Exactly solvable pieces for the spin-1/2 Heisenberg model on a six-coordinated trigonal net, J = (1/2, 1, 2/3)

Spins 1/2 sit on an infinite six-coordinated trigonal net. Its 3D cell has six sites (A1 to A6), and A2(0,1,0) is A2 shifted by (0,1,0) cells. Each cell's 18 bonds form three symmetry classes:
class 1, J₁ = 1/2: A1–A2, A1–A2(0,1,0), A3–A5, A3–A5(1,0,0), A4–A6, A4–A6(0,0,1) (making chains)
class 2, J₂ = 1: A1–A2(0,0,−1), A1–A2(−1,1,0), A3–A5(0,0,−1), A3–A5(1,−1,0), A4–A6(0,−1,0), A4–A6(1,0,1) (making chains)
class 3, J₃ = 2/3: A1–A4, A1–A5(1,1,−1), A2–A3, A2–A6(1,0,0), A3–A6(0,−1,1), A4–A5 (making chains)
H = Σ J Sᵢ·Sⱼ counts each bond once, with ħ = 1. Bound the ground-state energy per site, e.

Decimal bounds are rounded outwards (lower ones down, upper ones up). Gaps and percentages come from the printed numbers.

Let cₖ be the mean of ⟨S·S⟩ over class k. The classes have 1, 1 and 1 bonds per site, so e = (1/2)c₁ + c₂ + (2/3)c₃. An operator inequality on a small piece, averaged over its symmetry copies, constrains c₁, c₂ and c₃ in any state. Minimizing e under such constraints gives a lower bound. A piece's sites are numbered as listed, and a sum of spins shares its letter with its quantum number.

Single bonds allow −3/4 ≤ c₁, c₂, c₃ ≤ 1/4, so e ≥ −13/8, with the optimum c = (−3/4, −3/4, −3/4).

Stars.
(a) On the four-arm star {A1, A2, A2(0,1,0), A2(0,0,−1), A2(−1,1,0)}, K = S₂+S₃+S₄+S₅ and T = S₁+K give S₁·K = (1/2)T(T+1) − (1/2)K(K+1) − 3/8, with minimum −3/2 at (K, T) = (2, 3/2) (next −1 at (1, 1/2), then 0 at (0, 1/2)). Its bonds 1–2, 1–3 (class 1) and 1–4, 1–5 (class 2) give 2c₁ + 2c₂ ≥ −3/2, which the last optimum's −3 violates.
(b) The four-arm star {A1, A4, A2(0,0,−1), A2(−1,1,0), A5(1,1,−1)} has the levels of (a). Its bonds 1–3, 1–4 (class 2) and 1–2, 1–5 (class 3) give 2c₂ + 2c₃ ≥ −3/2, which the last optimum's −3 violates.
(c) On the six-arm star {A1, A2, A4, A2(0,1,0), A2(0,0,−1), A2(−1,1,0), A5(1,1,−1)}, K = S₂+…+S₇ and T = S₁+K give S₁·K = (1/2)T(T+1) − (1/2)K(K+1) − 3/8, with minimum −2 at (K, T) = (3, 5/2) (next −3/2 at (2, 3/2), then −1 at (1, 1/2)). Its bonds 1–2, 1–4 (class 1), 1–5, 1–6 (class 2) and 1–3, 1–7 (class 3) give 2c₁ + 2c₂ + 2c₃ ≥ −2, which the last optimum's −9/2 violates.
By (a), (b) and (c), e = (1/6)(2c₁ + 2c₂) + (1/4)(2c₂ + 2c₃) + (1/12)(2c₁ + 2c₂ + 2c₃) ≥ −1/4 − 3/8 − 1/6 = −19/24, now at c = (−1/4, −1/2, −1/4).

Trial states give upper bounds.
Point the spins in a plane, with A1 at 0°, A2 at 180°, A3 at 60°, A4 at 120°, A5 at 240°, A6 at 300° in every cell. Then c₁ = (1/4)cos 180°, c₂ = (1/4)cos 180° and c₃ = (1/4)cos 120°, so e ≤ −11/24 < −0.4583.
Put A2, A5 and A6 down and A1, A3 and A4 up in every cell. Then 6 of 6, 6 of 6 and 4 of 6 bonds are antiparallel, so c = (−1/4, −1/4, −1/12) and e ≤ −31/72 < −0.4305.
On each antiparallel bond, with i up and j down, now apply exp(−2iθ SˣᵢSʸⱼ), and write s = sin θ, u = cos θ. These gates commute, and a partner of spin S shortens a site's mean spin by u^(2S). Summing 2S over a site's partners gives m = 5 (A1, A2, A4, A6) and 6 (A3, A5). With g = uᵐ⁻¹, a gated bond's ⟨S·S⟩ is multiplied by gᵢgⱼ + s(gᵢ + gⱼ), and any other's by u^(2S) for each partner that its ends don't share:
  c₁ = −(1/6)u⁸ − (1/12)u¹⁰ − (1/3)su⁴ − (1/6)su⁵
  c₂ = −(1/6)u⁸ − (1/12)u¹⁰ − (1/3)su⁴ − (1/6)su⁵
  c₃ = −(1/6)u⁹ + (1/12)u¹⁰ − (1/6)su⁴ − (1/6)su⁵
At s = 0.22, c ≈ (−0.30049, −0.30049, −0.13389) and e ≤ −0.5399.

Each row keeps the pieces above it, except in the last column. Gaps run from the exact fractions above to the −0.5399 of the gated state, relative to its magnitude.
pieces added | inequalities kept for these pieces (the strongest for each left side) | e ≥ | gap | e ≥ from these and single bonds
single bonds | 6 | −1.6250 | 201% | −1.6250
stars | 16 | −0.7917 | 47% | −0.7917
Of the inequalities kept in all rows together, 13 aren't printed above, as no bound in the table needs them.

So −0.7917 ≤ e ≤ −0.5399. The gated state leaves slack 0.2980 in (a), 0.6312 in (b) and 0.5303 in (c). Multiplied by 1/6, 1/4 and 1/12, that is 19.7%, 62.7% and 17.6% of the gap of 0.2518. With e ≤ −0.5399, the inequalities above force c₂ ≤ 0.171.

Varying J₃ alone also uses:
  c₁ + 2c₂ ≥ −5/4, from equal weights on the three-arm star {A1, A2, A2(0,0,−1), A2(−1,1,0)}
  c₂ + 2c₃ ≥ −5/4, from equal weights on the three-arm star {A1, A4, A2(0,0,−1), A5(1,1,−1)}
  2c₁ + 2c₃ ≥ −3/2, from equal weights on the four-arm star {A1, A2, A4, A2(0,1,0), A5(1,1,−1)}
The bound is then a broken line:
J₃ | optimal c | e ≥
0 to 1 | (−1/4, −1/2, −1/4) | −5/8 − (1/4)J₃
1 to 2 | (−1/4, −1/4, −1/2) | −3/8 − (1/2)J₃